Energy bounds for the spin-½ XXZ chain with bonds from the substitution A → AB, B → AABA

An infinite chain has spins Sₙ of length ½ (ħ = 1). A bond of type A adds SˣₙSˣₙ₊₁ + SʸₙSʸₙ₊₁ + 0.5 SᶻₙSᶻₙ₊₁ to H, and one of type B adds −0.5 (SˣₙSˣₙ₊₁ + SʸₙSʸₙ₊₁) − 0.25 SᶻₙSᶻₙ₊₁. The letters are those of the infinite word that A → AB, B → AABA generates. Bound the ground-state energy per site, e.

Bounds are rounded outwards (lower ones down, upper ones up). Gaps come from the printed bounds.

The word begins ABAABAABABAABAABABAABAAB. The letter counts transform by [[1, 3], [1, 1]], with leading eigenvalue 1 + √3, so A and B have frequencies (3 − √3)/2 and (−1 + √3)/2. Counting longer words in the substituted ones gives theirs likewise. Share each term equally among the windows of three spins that hold it. H is the sum of the windows' operators, so e is at least the mean of their lowest levels.

bonds | frequency | operator | lowest level
AA | 2 − √3 | 0.5 (Sˣ₁Sˣ₂ + Sʸ₁Sʸ₂) + 0.25 Sᶻ₁Sᶻ₂ + 0.5 (Sˣ₂Sˣ₃ + Sʸ₂Sʸ₃) + 0.25 Sᶻ₂Sᶻ₃ | −(1 + √33)/16 ≈ −0.42154
AB | (−1 + √3)/2 | 0.5 (Sˣ₁Sˣ₂ + Sʸ₁Sʸ₂) + 0.25 Sᶻ₁Sᶻ₂ − 0.25 (Sˣ₂Sˣ₃ + Sʸ₂Sʸ₃) − 0.125 Sᶻ₂Sᶻ₃ | −0.33121
BA | (−1 + √3)/2 | −0.25 (Sˣ₁Sˣ₂ + Sʸ₁Sʸ₂) − 0.125 Sᶻ₁Sᶻ₂ + 0.5 (Sˣ₂Sˣ₃ + Sʸ₂Sʸ₃) + 0.25 Sᶻ₂Sᶻ₃ | −0.33121

So e ≥ −0.3555.

On four spins equal shares give −0.3566. Shares may depend on the word, if they still add up along the chain. These optimized and rounded ones do better:

bonds | frequency | operator | lowest level
AAB | 2 − √3 | 0.5 (Sˣ₁Sˣ₂ + Sʸ₁Sʸ₂) + 0.25 Sᶻ₁Sᶻ₂ + 0.5 (Sˣ₂Sˣ₃ + Sʸ₂Sʸ₃) + 0.25 Sᶻ₂Sᶻ₃ − 0.25 (Sˣ₃Sˣ₄ + Sʸ₃Sʸ₄) | −(1 + √53)/16 ≈ −0.51751
ABA | (−1 + √3)/2 | 0 | 0
BAA | 2 − √3 | −0.25 (Sˣ₁Sˣ₂ + Sʸ₁Sʸ₂) − 0.25 Sᶻ₁Sᶻ₂ + 0.5 (Sˣ₂Sˣ₃ + Sʸ₂Sʸ₃) + 0.25 Sᶻ₂Sᶻ₃ + 0.5 (Sˣ₃Sˣ₄ + Sʸ₃Sʸ₄) + 0.25 Sᶻ₃Sᶻ₄ | −(4 + √13)/16 ≈ −0.47535
BAB | (−5 + 3√3)/2 | −0.25 (Sˣ₁Sˣ₂ + Sʸ₁Sʸ₂) − 0.25 Sᶻ₁Sᶻ₂ + Sˣ₂Sˣ₃ + Sʸ₂Sʸ₃ + 0.5 Sᶻ₂Sᶻ₃ − 0.25 (Sˣ₃Sˣ₄ + Sʸ₃Sʸ₄) | −0.66243

So e ≥ −0.3311.

On five spins equal shares give −0.3367. These optimized and rounded ones do better:

bonds | frequency | operator | lowest level
AABA | 2 − √3 | 0.6 (Sˣ₁Sˣ₂ + Sʸ₁Sʸ₂) − 0.1 Sᶻ₁Sᶻ₂ + 0.35 (Sˣ₂Sˣ₃ + Sʸ₂Sʸ₃) + 0.5 Sᶻ₂Sᶻ₃ − 0.25 (Sˣ₃Sˣ₄ + Sʸ₃Sʸ₄) − 0.15 Sᶻ₃Sᶻ₄ + 0.05 (Sˣ₄Sˣ₅ + Sʸ₄Sʸ₅) + 0.1 Sᶻ₄Sᶻ₅ | −0.4743
ABAA | 2 − √3 | 0.05 (Sˣ₁Sˣ₂ + Sʸ₁Sʸ₂) + 0.1 Sᶻ₁Sᶻ₂ − 0.25 (Sˣ₂Sˣ₃ + Sʸ₂Sʸ₃) − 0.1 Sᶻ₂Sᶻ₃ + 0.35 (Sˣ₃Sˣ₄ + Sʸ₃Sʸ₄) + 0.5 Sᶻ₃Sᶻ₄ + 0.6 (Sˣ₄Sˣ₅ + Sʸ₄Sʸ₅) − 0.1 Sᶻ₄Sᶻ₅ | −0.4779
ABAB | (−5 + 3√3)/2 | 0.05 (Sˣ₁Sˣ₂ + Sʸ₁Sʸ₂) + 0.1 Sᶻ₁Sᶻ₂ − 0.15 (Sˣ₂Sˣ₃ + Sʸ₂Sʸ₃) − 0.05 Sᶻ₂Sᶻ₃ + 0.45 (Sˣ₃Sˣ₄ + Sʸ₃Sʸ₄) + 0.15 Sᶻ₃Sᶻ₄ − 0.1 (Sˣ₄Sˣ₅ + Sʸ₄Sʸ₅) − 0.05 Sᶻ₄Sᶻ₅ | −0.3244
BAAB | 2 − √3 | 0 | 0
BABA | (−5 + 3√3)/2 | −0.1 (Sˣ₁Sˣ₂ + Sʸ₁Sʸ₂) − 0.05 Sᶻ₁Sᶻ₂ + 0.45 (Sˣ₂Sˣ₃ + Sʸ₂Sʸ₃) + 0.15 Sᶻ₂Sᶻ₃ − 0.15 (Sˣ₃Sˣ₄ + Sʸ₃Sʸ₄) − 0.1 Sᶻ₃Sᶻ₄ + 0.05 (Sˣ₄Sˣ₅ + Sʸ₄Sʸ₅) + 0.1 Sᶻ₄Sᶻ₅ | −0.3247

So e ≥ −0.3189.

From above, cut the chain into blocks in symmetrized ground states, so that cut bonds average to zero. For example, open blocks have ground energies −0.625 for A, −0.188 for B, −0.991 for AAB, −1.271 for ABA and −0.750 for BAB. Optimized cuts give e ≤ −0.253 for blocks of up to 2 spins, −0.287 for 4, −0.302 for 6, −0.3050 for 8, −0.3050 for 10, −0.3068 for 12 and −0.3072 for 14. With up to six, the main blocks are AABAA (80% of the spins) and A (20%). After 7 substitutions A and B become blocks of 896 and 1552 spins that tile the chain with the frequencies of A and B. On them, matrix-product states of bond dimension 16 have energies of at most −277.43 and −480.39, so the mean energy over the mean length gives e ≤ −0.3095.

In the optimized lower bounds below, each window may pass to the next any operator on their common spins, which can beat the shares printed above. A gap is the distance to −0.3095, as a fraction of |e| ≈ 0.3095.

spins | words | equal shares | gap | optimized | gap | time
3 | 3 | −0.3555 | 15% | −0.3555 | 15% | 0.1 s
4 | 4 | −0.3566 | 15% | −0.329 | 6.3% | 0.2 s
5 | 5 | −0.3367 | 8.8% | −0.3184 | 2.9% | 0.4 s
6 | 6 | −0.3364 | 8.7% | −0.3147 | 1.7% | 0.9 s
7 | 7 | −0.329 | 6.3% | −0.3126 | 1.0% | 6 s

Hence −0.3126 ≤ e ≤ −0.3095. The lower bound comes from the optimized windows of seven spins in this table, by a separate certificate that is not printed.